Quantum bond vibrations in an acyclic C₉H₁₁⁺ skeleton

In a Su–Schrieffer–Heeger model without Coulomb terms, 8 π electrons in all, each of spin ½, move on 9 carbon atoms, bonded along 1–2–3–4–5–6–7, 3–9, 4–8. The one-electron matrix h has −t on each of the 8 bonds, and each t is the coordinate of its own untruncated oscillator, with the potential (t − 1)²/κ and the quantum ω. In units of an unstrained bond's hopping, κ = 0.8 and ω = 0.05. Enclose the ground energy E, counted from the free oscillators' zero-point energy.

Bounds are rounded outwards (lower ones down, upper ones up), and both terms of a bond's energy are rounded so as to lower it. The tables' gaps come from the printed numbers.

At t = 1, det(x + h) = x(x − 1)(x + 1)(x⁶ − 7x⁴ + 12x² − 3). The occupied Hückel levels are −2.112, −1.496, −1.000, −0.548, which before rounding give −10.313. A Lewis structure that doubles 1–2, 3–9, 4–8, 6–7, at t = 1.8, gives E ≤ −4·2.8 = −11.2.

At any geometry the electrons' energy is at least −tr|X| − μ, with X = h − μ, and tr|X| ≤ tr(A + XA⁻¹X)/2 for every matrix A > 0. That is quadratic in the t's, so H lies above a set of softened harmonic oscillators. For μ = 0 and a diagonal A, each atom adds −A/2. A bond gains −ct², with c the mean of 1/A on its two atoms, and its ground energy is −c/(1 − κc) + (ω/2)(√(1 − κc) − 1).
A = 2.1, as in McClelland's bound, gives E ≥ −9·1.05 − 8(0.7693 + 0.0054) = −15.6476. Better, take A = 1.7 on the four atoms with one bond, 2.2 on the three atoms with two bonds and 2.6 on the two atoms with three bonds:
two bonds of type 1–2: c = 195/374, 1 − κc = 109/187, energy −0.8945 − 0.006
two bonds of type 1–3: c = 215/442, 1 − κc = 135/221, energy −0.7963 − 0.0055
one bond of type 2–2: c = 5/11, 1 − κc = 7/11, energy −0.7143 − 0.0051
two bonds of type 2–3: c = 60/143, 1 − κc = 95/143, energy −0.6316 − 0.0047
one bond of type 3–3: c = 5/13, 1 − κc = 9/13, energy −0.5556 − 0.0042
So E ≥ −(4·1.7 + 3·2.2 + 2·2.6)/2 − 2·0.9005 − 2·0.8018 − 1·0.7194 − 2·0.6363 − 1·0.5598 = −15.2564.

From above, relaxing the bonds to t = 1 + κp, with p the bond order, moves the levels to −3.04, −2.32, −1.68, −1.09, at an elastic cost of 2.989. From the unrounded levels, that determinant gives E ≤ −13.252, and mixing in states with one phonon and one electron–hole pair gives E ≤ −13.265 (10 ms). The unrounded levels' HOMO–LUMO gap goes from 0.548 to 1.086. The tables give upper minus lower bound relative to the upper bound's gain over Hückel, here 2.952. The choice A = |X|, with μ at the Fermi level, makes the inequality exact at one geometry. At the relaxed one its diagonal is 1.66, 2.07, 2.32, 2.37, 1.76, 2.14, 1.50, 1.42, 1.54. The first two rows are worked above, and each later bound is a separate certificate with a full matrix A.
A | E ≥ | gap
a number | −15.6476 | 81%
by number of bonds | −15.2564 | 67%
|X| with every t ≈ 1.51 | no bound: the oscillators are unstable | undefined
|X| at the relaxed geometry | −13.328 | 2.1%
optimized (30 ms) | −13.326 | 2.1%

At the relaxed geometry the comparison potential touches the true one and is convex, so for classical nuclei that geometry is the global minimum (to 10⁻⁶ in energy). The optimized A leaves frequencies of 0.42, 0.48, 0.52, 0.62, 0.69, 0.77, 0.79, 0.82 times ω. Against the determinant it loses 0.074, 1.5% of that in the potential's minimum and 98.5% in zero-point energy, while the phonon admixture gains 0.013. Uncertified:
bonds | Hückel p | relaxed t | mean t in the lower bound
1–2 | 0.91 | 1.76 | 1.75
2–3 | 0.41 | 1.26 | 1.26
3–4 | 0.36 | 1.24 | 1.24
3–9 | 0.83 | 1.72 | 1.71
4–5 | 0.54 | 1.42 | 1.42
4–8 | 0.73 | 1.62 | 1.62
5–6 | 0.59 | 1.45 | 1.44
6–7 | 0.78 | 1.65 | 1.65

one change | range of relaxed t | E ≥, relaxed A | E ≥, optimized A | E ≤ | gap
ω = 0.03 | as above | −13.298 | −13.297 | −13.260 | 1.3%
ω = 0.3 | as above | −13.702 | −13.668 | −13.325 | 11%
ω = 0.5 | as above | −14.001 | −13.921 | −13.364 | 18%
ω = 1 | as above | −14.749 | −14.502 | −13.445 | 34%
κ = 0.1 | 1.04 to 1.09 | −10.6860 | −10.6860 | −10.6764 | 2.6%
κ = 0.2 | 1.07 to 1.18 | −11.061 | −11.060 | −11.041 | 2.6%
κ = 0.3 | 1.10 to 1.28 | −11.436 | −11.435 | −11.408 | 2.5%
κ = 1.2 | 1.32 to 2.15 | unstable | −14.858 | −14.773 | 1.9%
κ = 1.5 | 1.38 to 2.44 | unstable | −16.023 | −15.913 | 2.0%